A one-dimensional cluster A₃BC with contact forces

The real line holds three bosons A of mass 1, one particle B of mass 2 and one particle C of mass 1. H = Σpᵢ²/2mᵢ + Σgᵢⱼδ(xᵢ − xⱼ) over ten pairs (ħ = 1), where g(AA) = −3, g(AB) = −4, g(AC) = −2 and g(BC) = −1. Is A₃BC stable, and where is the bottom E of its spectrum?

Decimal bounds, including those on the margin of stability, are rounded outwards (lower ones down, upper ones up). Percentages come from the printed bounds.

A pair of reduced mass μ has the cusp exp(−κ|x|), with κ = −μg: κ(AA) = 3 × 1/2 = 3/2, κ(AB) = 4 × 2/3 = 8/3, κ(AC) = 2 × 1/2 = 1 and κ(BC) = 1 × 2/3 = 2/3. So A₂ is bound at −½ × 3/2 × 3 = −9/4, AB is bound at −½ × 8/3 × 4 = −16/3, AC is bound at −½ × 1 × 2 = −1 and BC is bound at −½ × 2/3 × 1 = −1/3.

Hall–Post: the internal kinetic energy is the sum of the pairs' relative ones with weights (mᵢ + mⱼ)/6, and each weight divides that pair's energy. That gives E ≥ −3 × (9/4)/(1/3) − 3 × (16/3)/(1/2) − 3 × 1/(1/3) − (1/3)/(1/2) = −743/12 ≥ −61.9167.

Barta: E is at least the least Hψ/ψ of any positive ψ. The product ψ of the ten cusps cancels every δ, and decays in each gap at the rate a = Σκ of the pairs spanning it. With vᵢ = −∂ᵢ ln ψ/mᵢ, the ten orderings up to reflection have
ordering | a | v | Hψ/ψ = −Σ½mv² | probability
AAABC | 20/3, 31/3, 11, 11/3 | −20/3, −11/3, −2/3, 11/3, 11/3 | −148/3 | 0.1208
AAACB | 20/3, 31/3, 11, 26/3 | −20/3, −11/3, −2/3, 7/3, 13/3 | −152/3 | 0.0511
AABAC | 20/3, 31/3, 25/3, 11/3 | −20/3, −11/3, 1, 14/3, 11/3 | −428/9 | 0.1594
AABCA | 20/3, 31/3, 25/3, 20/3 | −20/3, −11/3, 1, 5/3, 20/3 | −482/9 | 0.0877
AACAB | 20/3, 31/3, 10, 26/3 | −20/3, −11/3, 1/3, 4/3, 13/3 | −146/3 | 0.0562
AACBA | 20/3, 31/3, 10, 20/3 | −20/3, −11/3, 1/3, 5/3, 20/3 | −54 | 0.0731
ABAAC | 20/3, 10, 25/3, 11/3 | −20/3, −5/3, 5/3, 14/3, 11/3 | −44 | 0.1647
ABACA | 20/3, 10, 25/3, 20/3 | −20/3, −5/3, 5/3, 5/3, 20/3 | −50 | 0.0906
ACAAB | 20/3, 25/3, 10, 26/3 | −20/3, −5/3, −5/3, 4/3, 13/3 | −134/3 | 0.0697
BAAAC | 26/3, 10, 25/3, 11/3 | −13/3, −4/3, 5/3, 14/3, 11/3 | −116/3 | 0.1267
The least value, in AACBA, proves E ≥ −54. The probabilities go as 1/Πa, and averaging with their unrounded values gives E ≤ −47.2966.

The v need not be a gradient. Squaring ∂ᵢ + mᵢvᵢ proves E ≥ −max Σ½mv² whenever the separation speeds of two neighbours, before and after their exchange, add up to at least −2g: 6 for AA, 8 for AB, 4 for AC and 2 for BC. The optimum rounds to this, with v reversed and negated in mirror images.
ordering | v | Σ½mv²
AAABC | −6.58, −3.58, −0.58, 3.5, 3.76 | 47.5434
AAACB | −6.54, −3.54, −0.54, 2.38, 4.12 | 47.604
AABAC | −6.56, −3.56, 0.68, 4.6, 4.18 | 47.6322
AABCA | −6.41, −3.41, 0.98, 1.71, 6.13 | 47.569
AACAB | −6.49, −3.49, −0.01, 1.07, 4.46 | 47.6142
AACBA | −6.36, −3.36, 0.32, 1.59, 6.2 | 47.6689
ABAAC | −6.52, −2.1, 1.66, 4.66, 4.41 | 47.62485
ABACA | −6.4, −1.87, 1.74, 2.06, 6.31 | 47.52055
ACAAB | −6.44, −2.31, −1.79, 1.21, 4.68 | 47.64135
BAAAC | −4.86, −1.28, 1.72, 4.72, 4.59 | 47.59125
In AABAC, for instance, AA has 2 × 3 = 6, AB has 4.24 + 3.76 = 8 with ABAAC, BA has 3.92 + 4.08 = 8 with AAABC and AC has −0.42 + 4.42 = 4 with AABCA. Hence E ≥ −47.6689.

For an upper bound, let the rate in a gap depend freely on the two groups that it separates: a = 6.5 for A–A₂BC, 9 for B–A₃C, 4.1 for C–A₃B, 10.2 for A₂–ABC, 10.2 for AB–A₂C, 8.6 for AC–A₂B and 10.9 for BC–A₃.
ordering | probability, rounded to sum to 1 | v | Σ½mv² | contacts Σga
AAABC | 0.1213 | −6.5, −3.7, −0.7, 3.4, 4.1 | 48.18 | −19.5 − 30.6 − 43.6 − 4.1 = −97.8
AAACB | 0.0553 | −6.5, −3.7, −0.7, 1.9, 4.5 | 50.27 | −19.5 − 30.6 − 21.8 − 9 = −80.9
AABAC | 0.1538 | −6.5, −3.7, 0.8, 4.5, 4.1 | 47.14 | −19.5 − 40.8 − 34.4 − 8.2 = −102.9
AABCA | 0.0970 | −6.5, −3.7, 0.8, 2.1, 6.5 | 51.94 | −19.5 − 40.8 − 8.6 − 13 = −81.9
AACAB | 0.0590 | −6.5, −3.7, 0, 1.2, 4.5 | 48.94 | −19.5 − 20.4 − 20.4 − 36 = −96.3
AACBA | 0.0818 | −6.5, −3.7, 0, 1.85, 6.5 | 52.52 | −19.5 − 20.4 − 10.2 − 26 = −76.1
ABAAC | 0.1538 | −6.5, −1.85, 1.6, 4.5, 4.1 | 44.36 | −26 − 40.8 − 25.8 − 8.2 = −100.8
ABACA | 0.0970 | −6.5, −1.85, 1.6, 2.1, 6.5 | 49.16 | −26 − 40.8 − 17.2 − 13 = −97
ACAAB | 0.0700 | −6.5, −2.1, −1.6, 1.2, 4.5 | 45.58 | −13 − 17.2 − 30.6 − 36 = −96.8
BAAAC | 0.1110 | −4.5, −1.2, 1.6, 4.5, 4.1 | 40.78 | −36 − 30.6 − 25.8 − 8.2 = −100.6
The unrounded entries give E ≤ −47.4665, and sums of 3, 8 and 24 such functions, with identical particles told apart and then symmetrized, give −47.5042, −47.5175 and −47.5208 (2.6 s).

Against E ≤ −47.5208, relative gaps are 30% for Hall–Post, 14% for Barta and 0.17% for the unrounded v, whose bound is −47.5993 (30 ms). Uncertified, the optimum's multipliers (and the trial state) give probability 0.153 (0.155) to AABAC, 0.145 (0.150) to ABAAC and 0.125 (0.123) to AAABC, the trial state's three likeliest orderings, while ⟨δ⟩ is 3.23 (3.22) for AA, 4.04 (4.04) for AB, 2.52 (2.51) for AC and 2.58 (2.63) for BC.

The same bound on the fragments gives thresholds of at least −36.7155 for C + A₃B, at least −22.8481 for A + A₂BC, at least −17.8221 for AC + A₂B, at least −15.8878 for B + A₃C, at least −10.8802 for AB + A₂C, at least −10.0769 for A₂ + ABC and −28/3 for BC + A₃. So A₃BC is stable, by at least 10.8053, or about 23% of |E|.